The 0–0 Franck–Condon factor for ⁹Be³²S⁻ → ⁹Be³²S

In the photodetachment of ⁹Be³²S⁻, each electronic state has a vibrational Hamiltonian H = −B d²/dρ² + V on ρ = r/rₑ > 0, where r is the bond length and z = 1 − 1/ρ. In cm⁻¹, for the reduced mass 7.0305 u, without rotation or electron spin:

⁹Be³²S⁻ (²Σ⁺): rₑ = 1.833 Å, B = 0.7137, V = 264200z² − 185000z³ − 369000z⁴ − 238000z⁵ + 4800000z⁶, fitted to CCSD(T)/def2-TZVPPD energies from 1.56 to 2.25 Å.
⁹Be³²S (¹Σ⁺): rₑ = 1.769 Å, B = 0.7662, V = 301200z² − 233000z³ − 426000z⁴ + 43000z⁵ + 5500000z⁶, fitted to CCSD(T)/def2-TZVPP energies from 1.51 to 2.14 Å.

Outside those ranges each V is only made to keep a single well. These rounded numbers define the problem. Use energy bounds to enclose q, the squared overlap in r of the two exact ground states. All claims are about this model, not about experiment.

Bounds, including any figure marked "at least", are rounded outwards (lower ones down, upper ones up), with Eckart's ε − L and α rounded up, and β − L down. Percentages, ratios and ⟨V⟩ (as ε less the kinetic energy) come from the printed numbers, but ε − L for several functions does not.

If a trial state has energy ε, and L ≤ E₀ and ε < β ≤ E₁, then Eckart's inequality limits its angle α from the ground state: sin²α ≤ (ε − L)/(β − L), in radians. A better L is Temple's, ε − σ²/(β − ε), where σ² is the energy variance. Kratzer's potential D(z − η)² supplies a first L, and β, through its levels D(1 − η)²(1 − g/n²), with g = D/B and n = v + ½ + √(g + ¼).

For ⁹Be³²S⁻, V ≥ 208070(z − 0.0003)² − 0.09 (g = 291540) gives L = 384.6, and V ≥ 208000(z − 0.0008)² − 1 gives β = 1148.4. The state ρ^606.53 exp(−605ρ) has kinetic energy 0.7137·605²/1212.06 = 215.527 and ⟨V⟩ ≈ 217.194, so ε ≤ 432.721. Then sin²α ≤ 48.2/763.8, and α ≤ 0.254. Its energy variance is 116.6, so Temple's bound is L = 432.557, which gives sin²α ≤ 0.164/715.8 and α ≤ 0.0152. On a grid, uncertified, α = 0.0042.

For ⁹Be³²S, V ≥ 237790(z − 0.00031)² − 0.11 (g = 310350) gives L = 426.0, and V ≥ 238000(z − 0.0009)² − 1 gives β = 1272.8. The state ρ^625.6 exp(−624ρ) has kinetic energy 0.7662·624²/1250.2 = 238.634 and ⟨V⟩ ≈ 240.051, so ε ≤ 478.685. Then sin²α ≤ 52.7/846.8, and α ≤ 0.253. Its energy variance is 164.0, so Temple's bound is L = 478.478, which gives sin²α ≤ 0.207/794.3 and α ≤ 0.0162. On a grid, uncertified, α = 0.0046.

In r the trial states decay as exp(−330.06001r) and exp(−352.74166r), and peak at 1.8376 and 1.7735 Å. With I(n, k) = Γ(n)/kⁿ their overlap is

I(1233.13, 682.80167)/√(I(1214.06, 660.12002)·I(1252.2, 705.48332)) ≈ 0.82321 ≈ cos 0.60376.

Angles between states obey the triangle inequality, so with Temple's bounds the exact states are 0.60376 ± 0.0314 apart, and 0.647 ≤ q ≤ 0.707. The table's later rows mix in neighbouring powers of ρ, equally on both sides, and θ is the angle between the two trial states.

functions | L from | ε − L of ⁹Be³²S⁻ | α of ⁹Be³²S⁻ | ε − L of ⁹Be³²S | α of ⁹Be³²S | θ | q | width/0.6778657 | time
1 | Kratzer | 48.2 | 0.254 | 52.7 | 0.253 | 0.6038 | [0.19, 1.00] | 119% | –
1 | Temple | 0.164 | 0.0152 | 0.207 | 0.0162 | 0.60376 | [0.647, 0.707] | 8.9% | 6 ms
3 | Temple | 0.162 | 0.0151 | 0.207 | 0.0162 | 0.60422 | [0.647, 0.707] | 8.9% | 9 ms
5 | Temple | 3.09×10⁻⁵ | 0.000208 | 4.48×10⁻⁵ | 0.000238 | 0.6035557 | [0.67744, 0.67828] | 0.12% | 10 ms
7 | Temple | 4.67×10⁻⁶ | 8.08×10⁻⁵ | 6.23×10⁻⁶ | 8.86×10⁻⁵ | 0.6035544 | [0.67770, 0.67802] | 0.047% | 30 ms
9 | Temple | 2.56×10⁻⁹ | 1.90×10⁻⁶ | 4.93×10⁻⁹ | 2.50×10⁻⁶ | 0.603554338 | [0.6778574, 0.6778657] | 0.0012% | 40 ms

Three functions gain almost nothing over one. From 1 to 9 functions the sum of Temple's two gaps shrinks 5.0×10⁷-fold, but that of the angles, which go as their square roots, only 7100-fold. In the last row ⁹Be³²S contributes 57% of the total. Harmonic states exp(−a(r − rₑ)²/2), with a₁ = 181.085 and a₂ = 200.355 Å⁻² and centres 0.064 Å apart, would give q = [2√(a₁a₂)/(a₁ + a₂)]·exp(−0.064²a₁a₂/(a₁ + a₂)) ≈ 0.67646, too low by at least 0.0013. Since q > ½, no other level of ⁹Be³²S can take a larger share than v = 0. The nine functions put the zero-point energies in [432.67513, 432.67514] and [478.62639, 478.62640], so it changes by an amount in [45.95125, 45.95127] cm⁻¹.

Gaps and ratios use the printed bounds unless stated. Intermediate decimals and uncertified values are each rounded from full precision.